Ground-state phase diagram of the hard-core lattice gas on the centred rectangular lattice

The infinite centred rectangular lattice consists of the integer points (x, y) with x + y even, with metric R² = x² + 2y². Each site has an occupation n = 0 or 1, and H = Σ V nᵢnⱼ − Σ μ nᵢ, counting each pair once, with couplings labelled by symmetry class. No two particles may form a pair of class 1, 2, 3 or 4.

class | R² | example | pairs per site
1 | 3 | (0,0) to (1,1) | 2
2 | 4 | (0,0) to (2,0) | 1
3 | 8 | (0,0) to (0,2) | 1
4 | 11 | (0,0) to (3,1) | 2
5 | 12 | (0,0) to (2,2) | 2
6 | 16 | (0,0) to (4,0) | 1
7 | 19 | (0,0) to (1,3) | 2

Bound the ground-state energy per site, E₀, for all real V₅, V₆, V₇ and μ.

With spatial averages θ = ⟨n⟩ and P = ⟨nᵢnⱼ⟩, the energy per site is E = −μθ + 2V₅P₅ + V₆P₆ + 2V₇P₇. An inequality that holds in every state of a small cluster can be averaged over all the cluster's symmetry images. That makes it a linear constraint on these moments in any configuration, periodic or not. Below, a, b, c, … are the values on a cluster's sites, in order, and brackets give the classes of their pairs.

On the pair a (0,0), b (4,0) [in class 6], L₁ = ⟨b(1−a)⟩ = θ − P₆ ≥ 0.
On the 4-site cluster a (0,0), b (2,0), c (−1,1), d (1,3) [ab, ac, bc excluded; cd in class 5; ad, bd in 7], the integer N = a+b+c−d has ⟨N⟩ = 2θ and ⟨N²⟩ = 4θ − 2P₅ − 4P₇, so N(N−1) ≥ 0 gives L₂ = θ − P₅ − 2P₇ ≥ 0.
On a (0,0), b (2,0), c (−1,1), d (3,1), e (1,3) [ab, ac, ad, bc, bd excluded; ce, de in 5; cd in 6; ae, be in 7], N = a+b+c+d−e has ⟨N⟩ = 3θ and ⟨N²⟩ = 5θ − 4P₅ + 2P₆ − 4P₇, so N(N−1) ≥ 0 gives L₃ = θ − 2P₅ + P₆ − 2P₇ ≥ 0.
On a (0,0), b (2,0), c (−1,1), d (1,1), e (3,1), f (0,2), g (2,2) [ab, ac, ad, ae, af, bc, bd, be, bg, cd, cf, cg, de, df, dg, ef, eg, fg excluded; ag, bf in 5; ce in 6], N = a+b+c+d+e+f+g has ⟨N⟩ = 7θ and ⟨N²⟩ = 7θ + 4P₅ + 2P₆, so (N−1)(N−2) ≥ 0 gives L₄ = 1 − 7θ + 2P₅ + P₆ ≥ 0.
On a (1,−1), b (0,0), c (2,0), d (−1,1), e (1,1), f (3,1), g (0,2), k (2,2) [ab, ac, ae, bc, bd, be, bf, bg, cd, ce, cf, ck, de, dg, dk, ef, eg, ek, fg, fk, gk excluded; ad, af, bk, cg in 5; df in 6; ag, ak in 7], N = a+b+c+d+e+f+g+k has ⟨N⟩ = 8θ and ⟨N²⟩ = 8θ + 8P₅ + 2P₆ + 4P₇, so (N−1)(N−2) ≥ 0 gives L₅ = 1 − 8θ + 4P₅ + P₆ + 2P₇ ≥ 0.
On a (−1,−1), b (1,−1), c (−2,0), d (0,0), e (2,0), f (−1,1), g (1,1), k (0,2), l (2,2), m (1,3), add these lines, whose means follow the arrows:
  −(a + b + d + e + f + g + k + l) → −8θ
  ag + bf + dl + ek → 4P₅
  ak + bk + bl + em → 4P₇
  al − cm → 0, in a further class 9, with R² = 27
Over 31 allowed states the least sum is −1, so L₆ = 1 − 8θ + 4P₅ + 4P₇ ≥ 0.

These, with the obvious P₅ ≥ 0, P₆ ≥ 0 and P₇ ≥ 0, enclose a polytope with 7 vertices. As E is linear, its least value at a vertex bounds E₀ from below.

vertex | k with Lₖ = 0 | θ | P₅ | P₆ | P₇ | E
I | 1, 2, 3 | 0 | 0 | 0 | 0 | 0
II | 1, 2, 3, 4, 6 | 1/4 | 1/4 | 1/4 | 0 | (2V₅ + V₆ − μ)/4
III | 3, 4, 5, 6 | 1/6 | 1/12 | 0 | 0 | (V₅ − μ)/6
IV | 1, 2, 4, 5, 6 | 1/6 | 0 | 1/6 | 1/12 | (V₆ + V₇ − μ)/6
V | 2, 3, 4, 5 | 1/7 | 0 | 0 | 1/14 | (V₇ − μ)/7
VI | 1, 6 | 1/8 | 0 | 1/8 | 0 | (V₆ − μ)/8
VII | 5, 6 | 1/8 | 0 | 0 | 0 | −μ/8

Periodic structures realize these:
I: the empty lattice.
II: particles only at (0,0), with periods (2,2), (2,−2) (4-site cell).
III: particles only where 5x − y ≡ 0 mod 12 (6-site cell).
IV: particles only where 3x − y ≡ 0 mod 12 (6-site cell).
V: particles only where x + 2y ≡ 0 mod 7 (7-site cell).
VI: particles only where 2x + y ≡ 0 mod 8 (8-site cell).
VII: particles only where x + 2y ≡ 0 mod 8 (8-site cell).

As all 7 are realized, the bound is always exact. A realized vertex is a ground state wherever no adjacent vertex (in brackets) is lower, for example:
V: μ ≥ V₇ (I), 14V₅ + 7V₆ ≥ 4V₇ + 3μ (II), 7V₅ ≥ 6V₇ + μ (III), 7V₆ + V₇ ≥ μ (IV), μ ≥ 8V₇ (VII).
VI: μ ≥ V₆ (I), 4V₅ + V₆ ≥ μ (II), V₆ + 4V₇ ≥ μ (IV), V₆ ≤ 0 (VII).
VII: μ ≥ 0 (I), 4V₅ ≥ μ (III), 4V₆ + 4V₇ ≥ μ (IV), 8V₇ ≥ μ (V), V₆ ≥ 0 (VI).

The last table starts from the box in which each moment has its own range, and admits the Lₖ by cluster size. It counts the region's vertices and those that a structure realizes. The searches whose results were kept took 0.1 s, with candidate clusters and inequalities already listed.

inequalities | vertices | realized | relative volume
none | 16 | 1 | 26200
up to 2 sites | 12 | 1 | 13100
up to 4 sites | 7 | 1 | 1640
up to 5 sites | 7 | 1 | 1370
up to 7 sites | 7 | 5 | 1.24
up to 8 sites | 8 | 6 | 1.14
up to 10 sites | 7 | 7 | 1.00